Bosons with attraction between neighbours on the chain at filling 1/2

Each site of the infinite chain holds any number of bosons, n = b†b. A site has 2 neighbours.
H = −Σ_⟨ij⟩ K_ij − ½ Σ_⟨ij⟩ n_i n_j + Σ u_i, with K_ij = b_i†b_j + h.c. and u = 4n(n − 1).
Bound e, the lowest energy per site at mean density ⟨n⟩ = 1/2.

Bounds and percentage ranges are rounded outwards (lower ends down, upper ends up). Gaps and other percentages come from the printed numbers.

Anderson's bound writes H as a sum of overlapping cluster Hamiltonians h, each at least its lowest level. A chemical potential handles the density: replacing u by v = u + n shifts e by 0.5. Each h conserves N = Σ n, so small N can be diagonalized (levels at or near the minimum are rounded down, to certified floors). For the tail of large N, h is bounded by a sum of one-site floors, since ±K_ij ≤ n_i + n_j, and 2n_i n_j ≤ n_i² + n_j².
A bond has h = −K₁₂ − ½n₁n₂ + ½(v₁ + v₂). On |1, 1⟩, |2, 0⟩ (symmetrized) it is [1/2, −2; −2, 5]. For N = 0…2 the lowest levels are 0, −0.50001, −0.2604. For whole n the floor is 1.75n² − 2.5n ≥ 3n − 4 on each end, so h ≥ 3N − 8, which is at least 1 from N = 3 on. So e ≥ −0.5 − 0.50001 ≥ −1.0001.

For the star of bonds around a site, let h be 0.52u + 0.61n at the centre, plus the mean of 0.48u + 0.6n − K − 0.5n n_centre over its 2 neighbours. For N = 0…3 the lowest levels are 0, −0.2689, −0.27053, 0.0772. For whole n the floor is 1.83n² − 2.47n ≥ 1.3n − 1.94 on the centre and 0.835n² − 1.16n ≥ 1.3n − 1.625 on each of 2 tips, so h ≥ 1.3N − 5.19, which is at least 0.01 from N = 4 on. The stars add up to H with u replaced by u + 1.21n, so e ≥ −0.605 − 0.27053 ≥ −0.8756.

Trial states bound e from above. The best Gutzwiller product of one-site states that was found has probabilities P(0), P(1), … ≈ 0.515, 0.471, 0.014, <0.001, … with |⟨b⟩| = 0.61. From its unrounded amplitudes, on-site energy 0.11884, neighbours' interaction −0.125 and hopping −0.74741 give e ≤ −0.7535. Products of clusters of 2 sites, holding 1/2 of the bonds, give −0.7758. Matrix-product states of bond dimension 2, 4, 8 and 12 give −0.8152, −0.8220, −0.8230 and −0.8231.

In the table, a cluster's bonds first have equal weights within a class, each with its share of its ends. Then each u, n, K_ij and n_i n_j gets its own weight. The chemical potential is optimized for every entry. Sectors up to the listed N are certified one by one, on symmetric states, which hold the lowest level by Perron–Frobenius. An asterisk means that the tail's floor is reached, so a higher N could do better. Gaps from the reweighted bounds to −0.8231 are relative to T = 0.819, the size of the hopping energy in the matrix-product state.
clusters | sites | N ≤ | states in the largest sector | e ≥ (equal) | e ≥ (reweighted) | gap | seconds
bonds | 2 | 24 | 13 | −1.0001 | −1.0001 | 22% | 0.05
stars | 3 | 5 | 12 | −0.8748 | −0.8748 | 6.3% | 0.04
4 consecutive sites | 4 | 6 | 44 | −0.8804 | −0.8723 | 6.0% | 0.06
5 consecutive sites | 5 | 8 | 255 | −0.8518 | −0.8464 | 2.8% | 0.2
6 consecutive sites | 6 | 9 | 1001 | −0.8559 | −0.8454 | 2.7% | 0.4
7 consecutive sites | 7 | 10 | 4032 | −0.8433 | −0.8362 | 1.6% | 0.7
8 consecutive sites | 8 | 14 | 58200 | −0.8458 | −0.8358 | 1.6% | 18
9 consecutive sites | 9 | 13 | 101850 | −0.8388 | −0.8316* | 1.0% | 24

For the 9 consecutive sites, leaving the weights of n, of u or of the bonds unoptimized gives −0.8325, −0.8343 or −0.8383. With all weights free, also making equivalent sites agree on every P(n) up to n = 4 adds nothing visible. Thus −0.8316 ≤ e ≤ −0.8231, and the Gutzwiller bound is too high by 8.4% to 9.6% of T.

With the hopping scaled by s, using reweighted 7 consecutive sites:
s | e ≥ | Gutzwiller e ≤ | its largest |⟨b⟩|
1/4 | −0.2661 | −0.2580 | 0.53
1/2 | −0.4379 | −0.4075 | 0.56
3/4 | −0.6321 | −0.5732 | 0.59
5/4 | −1.0478 | −0.9461 | 0.63
3/2 | −1.2653 | −1.1485 | 0.64
2 | −1.7134 | −1.5748 | 0.66
As e is concave in s, the true hopping energy at s = 1 is at least (−1.2653 + 0.8231)/0.5 = −0.8844 and at most (−0.8231 + 0.4379)/0.5 = −0.7704.